Density-matrix conditions for m-divinylbenzene in the Hubbard model

The molecule is C₁₀H₁₀, with the SMILES C=Cc1cccc(C=C)c1. Its 10 carbons, numbered in that order, have one π orbital each, and the 10 bonds are 1–2–…–9, 3–10 and 7–10. The Hamiltonian is H = −t Σ hᵢⱼ + U Σ nᵢ↑nᵢ↓, where hᵢⱼ = Σσ (c†ᵢσ cⱼσ + h.c.) hops along a bond. Here t = 1 and U = 2, so energies are in units of t.

We bound E₀, the lowest energy of this finite lattice model with 10 π electrons and any spin, by minimizing ⟨H⟩ under conditions that every two-electron density matrix obeys. The dual solutions are verified in interval arithmetic.

Bounds are rounded outwards (lower ones down, upper ones up, after a tiny safety margin that can shift even round values). Gaps, gains and their percentages come from the printed numbers.

The Hückel levels are ±2.222, ±1.618, ±1.240, ±0.726 and ±0.618, so 10 free electrons close a shell below a gap of 1.236. The best determinant found, which breaks spin symmetry with |n↑ − n↓| up to 0.26, gives E₀ ≤ −7.8495 and a Lanczos vector of spin 0 over 63,504 determinants gives E₀ ≤ −8.6333, a correlation energy of 0.7838.

Averaged over spin rotations and the symmetry (1↔9, 2↔8, 3↔7, 4↔6), the one- and two-electron density matrices have 1358 distinct entries, which fix ⟨H⟩ and are tied by ⟨Σnᵢ⟩ = 10 and ⟨c†c(Σnᵢ − 10)⟩ = 0. Condition D asks for ⟨A†A⟩ ≥ 0 for every combination A of products cc, which gives blocks of 55 singlet and 45 triplet pairs. Alone, it lets all 45 electron pairs take the ground state of two electrons with the one-body terms divided by 9. That energy is at least −0.4517 for a singlet and −0.4267 for a triplet, so E₀ ≥ 45×(−0.4517) = −20.3265. This puts 8.46 electrons in one orbital.

Q does the same for c†c†, and G for c†c less a constant, with 100 charge and 100 spin operators. T1 and T2 ask for ⟨A†A + AA†⟩ ≥ 0 with A made of ccc or of c†cc, in which three-electron terms cancel. Here their terms lie on at most two atoms or on one of the 12 connected triples. Symmetry splits the blocks further.

conditions | largest block | seconds | E₀ ≥ | gap/correlation energy
DQ | 31 | 1.7 | −10.118 | 189%
DG | 52 | 6.3 | −8.784 | 19%
DQG | 52 | 7.2 | −8.7534 | 15%
DQG + T1 | 58 | 9.7 | −8.7093 | 9.7%
DQG + T2 terms within a bond | 52 | 7.9 | −8.7534 | 15%
DQG + T2 terms on any two atoms | 144 | 12 | −8.7067 | 9.4%
DQG + T1 + T2 | 180 | 21 | −8.6690 | 4.6%

The optima found violate the missing conditions by these lowest eigenvalues, for A with a unit vector of coefficients over distinct products of spin orbitals.

optimum | Q (singlet, triplet) | G (charge, spin) | T1 (spin ½, 3/2) | T2 (spin ½, 3/2)
D | −3.8, −3.8 | −11, −34 | −3.0, −2.3 | −17, −17
DQ | imposed | −0.42, −0.42 | −0.091, −0.038 | −0.43, −0.33
DG | −0.051, −0.0060 | imposed | −0.015, −0.00062 | −0.021, −0.0083
DQG | imposed | imposed | −0.0061, −0.0012 | −0.010, −0.0081
DQG + T1 | imposed | imposed | imposed | −0.0066, −0.0071

A most violated T2 operator at the DQG optimum has 21%, 76% and 3% of its weight on one, two and three atoms. Of the 0.0844 that T1 and T2 gain together, T1 alone brings 52% and T2 within bonds 0%. Taking one block out of DQG lowers its unrounded bound by 0.190 for G's spin block, 0.087 for G's charge block, 0.021 for D's singlets, 0.021 for Q's singlets, 0.001 for D's triplets and 0.001 for Q's triplets. Some of the uncertified optimal moments compare with the symmetry-averaged trial state's as follows.

moment | DQ | DQG | all five | trial state
⟨n₁↑n₁↓⟩ | 0.082 | 0.139 | 0.142 | 0.144
⟨n₂↑n₂↓⟩ | 0.082 | 0.159 | 0.162 | 0.163
⟨n₃↑n₃↓⟩ | 0.092 | 0.174 | 0.189 | 0.194
⟨n₄↑n₄↓⟩ | 0.091 | 0.165 | 0.175 | 0.180
⟨n₅↑n₅↓⟩ | 0.091 | 0.171 | 0.179 | 0.181
⟨h₁₂⟩ | 1.712 | 1.638 | 1.651 | 1.665
⟨h₂₃⟩ | 0.689 | 0.791 | 0.770 | 0.752
⟨h₃₄⟩ | 1.133 | 1.136 | 1.155 | 1.162
⟨h₃,₁₀⟩ | 1.162 | 1.163 | 1.182 | 1.190
⟨h₄₅⟩ | 1.240 | 1.257 | 1.264 | 1.269
⟨S₁·S₂⟩ | −0.957 | −0.454 | −0.455 | −0.460
⟨S₂·S₃⟩ | −0.182 | −0.116 | −0.091 | −0.083
⟨S₃·S₄⟩ | −0.451 | −0.206 | −0.203 | −0.199
⟨S₃·S₁₀⟩ | −0.471 | −0.213 | −0.213 | −0.209
natural occupation 4 | 1.925 | 1.884 | 1.887 | 1.895
natural occupation 5 | 1.925 | 1.873 | 1.877 | 1.890
natural occupation 6 | 0.076 | 0.127 | 0.124 | 0.110
natural occupation 7 | 0.076 | 0.116 | 0.113 | 0.105

As U varies, the first three rungs give these lower bounds.

U | best determinant | trial spin | E₀ ≤ | DQ | DG | DQG | last gap/correlation energy
−4 | −24.655 | 0 | −25.898 | −180.001 | −26.330 | −26.260 | 29%
1 | −10.347 | 0 | −10.545 | −11.155 | −10.585 | −10.577 | 16%
2 | −7.8495 | 0 | −8.6333 | −10.118 | −8.784 | −8.7534 | 15%
4 | −4.655 | 0 | −5.898 | −8.729 | −6.324 | −6.260 | 29%
8 | −2.454 | 0 | −3.331 | −7.056 | −3.909 | −3.854 | 60%
16 | −1.244 | 0 | −1.730 | −5.277 | −2.174 | −2.146 | 86%